The best shape of cluster for the Kondo–Hubbard model on the simple cubic lattice at n = 7/8

Spin-½ electrons move on an infinite three-dimensional lattice. Each site i also has a localized spin ½, labelled i′. The bond vectors, in the lattice basis, are (1,0,0), (0,1,0), (0,0,1). Each site has six bonds.

  H = −Σ_bonds t T_ij + Σ_sites [U d_i + J_K S_i·S_i′],

with T_ij = Σ_σ (c†_iσ c_jσ + h.c.), n_i = n_i↑ + n_i↓, d_i = n_i↑ n_i↓ and S_i the spin at i. Here t = 1, U = 2 and J_K = 6. There are n = 7/8 electrons per site, and e is the ground-state energy per site.

Which of these clusters of four sites gives the highest lower bound on e? Sites are named by position, so 100 is the site at (1,0,0).
  (a) 000 001 010 101
  (b) 000 001 010 100
  (c) 000 001 010 011

Bounds are rounded outwards (lower ones down, upper ones up), and a tiny safety margin can shift even round values. Gaps come from the printed numbers.

Averaging a ground state over the lattice's symmetries keeps its energy and gives equivalent terms equal means. So if a cluster operator h has the same total coefficient, for each type of term, as one cell of H − μ Σ n_i, then e − 0.875μ = ⟨h⟩, which is at least the lowest level λ of h over all sectors of particle number and Sᶻ. Each bound has its own best μ, and a cluster's means refer to a mixture of the lowest states of h with the right density. A cell has three bonds, so with the sites numbered as listed, equal weights are:
cluster | bonds | shape | weight of a bond | of a site
(a) | 12 13 24 | path | 1 | 1/4
(b) | 12 13 14 | star | 1 | 1/4
(c) | 12 13 24 34 | 4-ring | 3/4 | 1/4

Upper bounds come from trial states. Uncorrelated sites, filled at random so as to minimize just the on-site terms, have energy −3.9375. A Fermi sea among frozen local spins (hardly any net spin) gives e ≤ −2.2462. Separate rods holding 1/2 of the bonds, in matrix-product states of bond dimension 120, give e ≤ −4.2401. A gap is the distance from a lower bound to −4.2401, relative to the energy −3.9375 + 4.2401 = 0.3026 gained over the uncorrelated sites.

Each bound is at its best μ. N lists the particle numbers in one optimal mixture, with uncertified probabilities.
cluster | equal weights | optimized weights | gap | N | seconds
(a) | −5.4341 | −5.2706 | 341% | 3 (0.50), 4 (0.50) | 0.3
(b) | −5.4316 | −5.0407 | 265% | 3 (0.50), 4 (0.50) | 0.3
(c) | −5.0727 | −5.0727 | 275% | 3 (0.50), 4 (0.50) | 0.3

Cluster (b) is best after optimization, while with equal weights (c) is best. More bonds do not settle it: (c) has 4, against 3 in (b). Reweighting helps (b) most, by 0.3909.

The weights of (a), at μ = −2.48, round to
  h = −1.39 T_12 − 1.61(T_13 + T_24)/2 + 5.07(S_1·S_1′ + S_2·S_2′)/2 + 0.93(S_3·S_3′ + S_4·S_4′)/2 + 0.66(d_1 + d_2)/2 + 1.34(d_3 + d_4)/2 + 2.17(n_1 + n_2)/2 + 0.31(n_3 + n_4)/2.
With 0, 1, 2, … electrons the lowest levels are about 0.00, −2.14, −3.04, −3.101, −3.100, −1.91, −0.66, 2.43, 6.96. The proved minimum gives e ≥ −3.1009 − 2.48 × 0.875 = −5.2709. A separate certificate, not shown, has less rounded coefficients, and its own minimum over all particle numbers gives −5.2706.

For (b), at μ = −1.82, h is the sum over rows of the coefficient times the average of the operators.
operators | equal share | mean at equal shares (uncertified) | optimized coefficient, rounded
S_i·S_i′, total 6:
  S_1·S_1′ | 1/4 | −0.29 | 5.48
  S_2·S_2′, S_3·S_3′, S_4·S_4′ | 3/4 | −0.58 | 0.52
d_i, total 2:
  d_1 | 1/4 | 0.12 | −0.31
  d_2, d_3, d_4 | 3/4 | 0.04 | 2.31
n_i, total 1.82:
  n_1 | 1/4 | 0.83 | 1.76
  n_2, n_3, n_4 | 3/4 | 0.89 | 0.06
The terms that leave no choice add −3(T_12 + T_13 + T_14)/3.
The levels are about 0.00, −3.26, −3.37, −3.448, −3.448, −2.56, −1.67, −0.48, 5.64. The proved minimum gives e ≥ −3.4485 − 1.82 × 0.875 = −5.0410. A separate certificate with less rounded coefficients gives −5.0407. Equal weights let ⟨S_1·S_1′⟩ exceed ⟨S_2·S_2′⟩ by 0.29, and the optimum brings both to about −0.58.

The gap 0.8006 of (b) splits among the terms of H by the difference of their uncertified means:
term | coefficient per site | mean in the bound | in the best trial state | part of the gap
T_ij | −3 | 0.5341 | 0.1411 | 1.179
S_i·S_i′ | 6 | −0.5842 | −0.6388 | −0.328
d_i | 2 | 0.0333 | 0.0081 | −0.050

Two shapes can share H, each adding its own λ. Pairing (b) with (a) or (c) gains nothing at this precision.

Result: −5.0407 ≤ e ≤ −4.2401, a gap of 265%. The lower bound comes from the separate certificate for cluster (b).

With J_K and U set to zero, the optimized bounds become (a) −4.0421, (b) −3.4370 and (c) −3.0001, so now (c) is best.